Free energy of the spin-½ Ising antiferromagnet in a tilted field on the stacked honeycomb lattice with two types of bond at T = 3

The infinite stacked honeycomb lattice has sites A and B in each cell (x,y,z). With a bare letter meaning cell 0, the bonds of type 1 are the translates of A–A(0,0,1), A–B, A–B(−1,0,0) and A–B(0,−1,0); those of type 2 are the translates of B–B(0,0,1). Each site has Pauli matrices X, Y, Z, and H is the sum of ZᵢZⱼ over bonds of type 1, (1/2) ZᵢZⱼ over bonds of type 2 and −Xᵢ − 2 Zᵢ over sites. Bound f = −T ln tr e^(−H/T) per site.

Bounds are rounded outwards (lower ones down, upper ones up). Gaps and their scale Δ come from the printed numbers, and Δ is rounded up.

Cover the lattice with copies of a tile of N sites. The product of their Gibbs states gives Nf ≤ −T ln tr e^(−H_tile/T) + ⟨cut bonds⟩ (Gibbs–Bogoliubov). For a lower bound, put bonds related by H's symmetries in one class, and divide each coupling in the tile by the share of its class that the tiles keep. H is then the mean of that tiling's symmetric images, and as f is concave in H, Nf is at least the scaled tile's free energy.

The tile 1 = A, 2 = B has these levels.
on ↑↑, ↑↓, ↓↑, ↓↓, [−3, −1, −1, 0; −1, −1, 0, −1; −1, 0, −1, −1; 0, −1, −1, 5] gives −3.783, −1, −0.546, 5.328
With them unrounded, the trace is e^(1.26092) + e^(1/3) + e^(0.1819) + e^(−1.776) ≈ 6.2931, and the cut bonds add 0.6599, so f ≤ −2.4292. It lacks a class of bond, and so gives no lower bound.

The tile 1 = A(0,0,−1), 2 = B(0,0,−1), 3 = A, 4 = B, repeated by (1,0,0), (0,1,0) and (0,0,2), has these levels.
−6.987, −5.414, −4.526, −4.346, −4.086, −2.440, −2.292, −0.404, −0.299, 0.399, 0.431, 3.924, 4.146, 4.878, 4.986, 12.032
With them unrounded, the trace is e^(2.33) + e^(1.80) + e^(1.51) + e^(1.45) + e^(1.36) + … ≈ 38.348, and the cut bonds add 0.7117, so f ≤ −2.5571. Scaling 1–2, 3–4 by 3 and 1–3, 2–4 by 2 makes the trace e^(3.21) + e^(3.17) + e^(1.94) + e^(1.65) + e^(1.55) + … ≈ 75.01, so f ≥ −3.2383.

These are the bounds from the tiles found to keep the most squared coupling, with times that leave out that search.
N | bonds kept | f ≥ | f ≤ | time
2 | 1 of 5 | – | −2.4292 | <0.01 s
4 | 4 of 10 | −3.2383 | −2.5571 | <0.01 s
6 | 6 of 15 | – | −2.5910 | 0.01 s
8 | 10 of 20 | −3.1076 | −2.6104 | 0.07 s
10 | 13 of 25 | −3.0829 | −2.6292 | 2 s

Now order the sites by z, then y, then x, then letter. Give each a shield, a few earlier sites, and let h be its bonds to earlier sites plus its field. By strong subadditivity, f is at least the mean over sites of ⟨h⟩ − T[S(site and shield) − S(shield)]. Each term alone is at least −T ln λmax(R), where R is e^(−h/T) traced over the site.
A has the earlier neighbours B(−1,0,0), B(0,−1,0), A(0,0,−1), and R has eigenvalues 2.226 (×4), 3.218 (×3), 5.655. Its shield then grows by B(0,0,−1).
B has the earlier neighbours A, B(0,0,−1), and R has eigenvalues 2.141, 2.372, 2.861, 3.662. Its shield then grows by A(0,1,−1), B(1,−1,0).
So −(3/2) ln(5.655 × 3.662) gives f ≥ −4.55. The Markov entropy decomposition instead minimizes that mean over density matrices that agree wherever their images under H's symmetries overlap, with shields grown to k sites. Its gap to the best tiling's f ≤ −2.6292 is given relative to Δ = 0.855, the most that the best lower bound lets f lie below −T ln 2.
k | unknown averages | f ≥ | gap/Δ | time
2 | 102 | −3.1156 | 57% | 0.2 s
3 | 145 | −2.9835 | 41% | 0.2 s
4 | 716 | −2.9343 | 36% | 5 s

These are some uncertified averages in the density matrices that attain those bounds.
average | k = 2 | k = 3 | k = 4
⟨ZZ⟩ on A, A(0,0,1) | −0.510 | −0.448 | −0.469
⟨ZZ⟩ on A, B | −0.502 | −0.484 | −0.437
⟨ZZ⟩ on B, B(0,0,1) | −0.492 | −0.282 | −0.277
⟨X⟩ on A | 0.208 | 0.243 | 0.242
⟨Z⟩ on A | 0.156 | 0.085 | 0.115
⟨X⟩ on B | 0.227 | 0.237 | 0.250
⟨Z⟩ on B | 0.168 | 0.240 | 0.227
⟨ZZ⟩ on B(−1,0,0), B(0,−1,0) | 0.945 | 0.943 | 0.478
⟨ZZ⟩ on B(−1,0,0), A(0,0,−1) | 0.950 | 0.514 | 0.476

With translations as the only lattice symmetry, k = 3 gives −3.0124. For comparison, the high-temperature series −T ln 2 − (57/16)T⁻¹ + 9T⁻² − (3877/128)T⁻³ is no bound. It is set beside the bounds on f here.
T | k = 3 ≥ | tiles ≤ | series
12 | −8.606 | −8.523 | −8.570
6 | −4.680 | −4.507 | −4.643
3 | −2.984 | −2.629 | −3.389
3/2 | −2.467 | −1.849 | −8.389
3/4 | −2.395 | −1.594 | −61.066